Ground-state bootstrap of three planar rotors with nematic coupling

The angles φⱼ have period 2π, and nⱼ = −i ∂/∂φⱼ has no cut-off. H = n₁² + n₂² + n₃² + V, with
  V = −2 cos 2φ₁ + cos 2φ₂ − 6 cos 2φ₃ − 0.5 cos(2φ₁ − 2φ₃) − 0.5 cos(2φ₁ − 2φ₂).
Bound the ground energy E₀ on both sides.

Bounds are rounded outwards (lower ones down, upper ones up). Gaps and growth factors come from the printed numbers.

The ground state is invariant under φ₃ → φ₃ + π, φ₂ → φ₂ + π, φ₁ → φ₁ + π and (φ₁, φ₂, φ₃) → (−φ₁, −φ₂, −φ₃). For an angle θ, write i[H, θ] = 2κm with [θ, m] = i, and V′ = i[m, V]. The stationarity of m sin tθ is the recursion 2κt⟨m cos tθ m⟩ = ⟨V′ sin tθ⟩ − ½κt³⟨cos tθ⟩. For instance, at t = 1:
  θ = 2φ₁: κ = 4, m = 0.5n₁, V′ = 2 sin 2φ₁ + 0.5 sin(2φ₁ − 2φ₃) + 0.5 sin(2φ₁ − 2φ₂)
    ⟨m cos θ m⟩ = (4 − 8⟨cos 2φ₁⟩ + ⟨cos 2φ₂⟩ + ⟨cos 2φ₃⟩ − 4⟨cos 4φ₁⟩ − ⟨cos(4φ₁ − 2φ₃)⟩ − ⟨cos(4φ₁ − 2φ₂)⟩)/32
  θ = 2φ₁ − 2φ₃: κ = 8, m = 0.25n₁ − 0.25n₃, V′ = sin 2φ₁ − 3 sin 2φ₃ + 0.5 sin(2φ₁ − 2φ₃) + 0.25 sin(2φ₁ − 2φ₂)
    ⟨m cos θ m⟩ = (2 + 12⟨cos 2φ₁⟩ + 4⟨cos 2φ₃⟩ − 32⟨cos(2φ₁ − 2φ₃)⟩ + ⟨cos(2φ₂ − 2φ₃)⟩ − 4⟨cos(4φ₁ − 2φ₃)⟩ − 12⟨cos(2φ₁ − 4φ₃)⟩ − 2⟨cos(4φ₁ − 4φ₃)⟩ − ⟨cos(4φ₁ − 2φ₂ − 2φ₃)⟩)/128
  θ = 2φ₁ − 2φ₂: κ = 8, m = 0.25n₁ − 0.25n₂, V′ = sin 2φ₁ + 0.5 sin 2φ₂ + 0.25 sin(2φ₁ − 2φ₃) + 0.5 sin(2φ₁ − 2φ₂)
    ⟨m cos θ m⟩ = (2 − 2⟨cos 2φ₁⟩ + 4⟨cos 2φ₂⟩ − 32⟨cos(2φ₁ − 2φ₂)⟩ + ⟨cos(2φ₂ − 2φ₃)⟩ − 4⟨cos(4φ₁ − 2φ₂)⟩ + 2⟨cos(2φ₁ − 4φ₂)⟩ − ⟨cos(4φ₁ − 2φ₂ − 2φ₃)⟩ − 2⟨cos(4φ₁ − 4φ₂)⟩)/128

For a real periodic F, H is the local energy ε = (H exp F)/exp F plus a positive form in the operators ∂ⱼ − ∂ⱼF. Take
  F = 0.39 cos 2φ₁ − 0.19 cos 2φ₂ + 0.78 cos 2φ₃ + 0.04 cos(2φ₁ − 2φ₃) + 0.05 cos(2φ₁ − 2φ₂)
  ∂₁F = −0.78 sin 2φ₁ − 0.08 sin(2φ₁ − 2φ₃) − 0.1 sin(2φ₁ − 2φ₂)
  ∂₂F = 0.38 sin 2φ₂ + 0.1 sin(2φ₁ − 2φ₂)
  ∂₃F = −1.56 sin 2φ₃ + 0.08 sin(2φ₁ − 2φ₃)
  ε = −1.6096 − 0.5268 cos 2φ₁ + 0.162 cos 2φ₂ − 2.9424 cos 2φ₃ + 0.3042 cos 4φ₁ − 0.18 cos(2φ₁ − 2φ₃) − 0.1 cos(2φ₁ − 2φ₂) + 0.0722 cos 4φ₂ − 0.008 cos(2φ₂ − 2φ₃) + 1.2168 cos 4φ₃ + 0.0624 cos(4φ₁ − 2φ₃) + 0.078 cos(4φ₁ − 2φ₂) + 0.1248 cos(2φ₁ − 4φ₃) − 0.038 cos(2φ₁ − 4φ₂) + 0.0064 cos(4φ₁ − 4φ₃) + 0.008 cos(4φ₁ − 2φ₂ − 2φ₃) + 0.01 cos(4φ₁ − 4φ₂)
A sum of squares proves ε ≥ −4.33, so E₀ ≥ −4.33.

At level L, an operator O combines products of up to L of V's exponentials, and of up to L − 1 with one nⱼ. Every state has ⟨O†O⟩ ≥ 0, and the ground state is stationary and has ⟨O†[H, O]⟩ ≥ 0 too. The least and greatest ⟨H⟩ that they allow bound E₀, by exactly checked semidefinite duals. The gap is from the lower bound to the best trial energy, relative to the energy gained from V, −E₀ ≈ 3.53.

L | operators | lower, from ⟨O†O⟩ alone | lower | upper | gap | seconds
1 | 14 | −4.25 | −3.95 | none | 0.12 | 0.1
2 | 78 | −3.595 | −3.5374 | −1.54 | 0.0013 | 15

Trial states give E₀ ≤ −3.517 (a product state) and E₀ ≤ −3.5329 (all |nⱼ| ≤ 9). With constraints left out at level 2:

restriction | lower | distance from the best trial energy grows by
no new operator uses 2φ₁ | −3.574 | ×9.1
no new operator uses 2φ₁ − 2φ₃ | −3.5412 | ×1.8
no new operator uses 2φ₂ | −3.5424 | ×2.1

The constraints bound other means too. The last two columns are uncertified.

mean of | certified at level 2, with ⟨H⟩ ≤ the trial energy | an optimum of ⟨O†O⟩ ≥ 0 at level 1 | product state
cos(2φ₁ − 2φ₂) | [−0.050, −0.036] | −0.097 | −0.085
cos(2φ₁ − 2φ₃) | [0.325, 0.356] | 0.41 | 0.32
cos 2φ₁ | [0.434, 0.474] | 0.54 | 0.45
cos 2φ₂ | [−0.198, −0.180] | −0.30 | −0.19

The mean of −0.5 cos(2φ₁ − 2φ₂) is provably positive, so that term is frustrated. Second-order perturbation theory gives −5.16, which is provably too low. The harmonic approximation min V + ½Σω, with min V ≈ −9 and ω ≈ 1.66, 4.10, 7.24, gives −2.5, which is provably too high.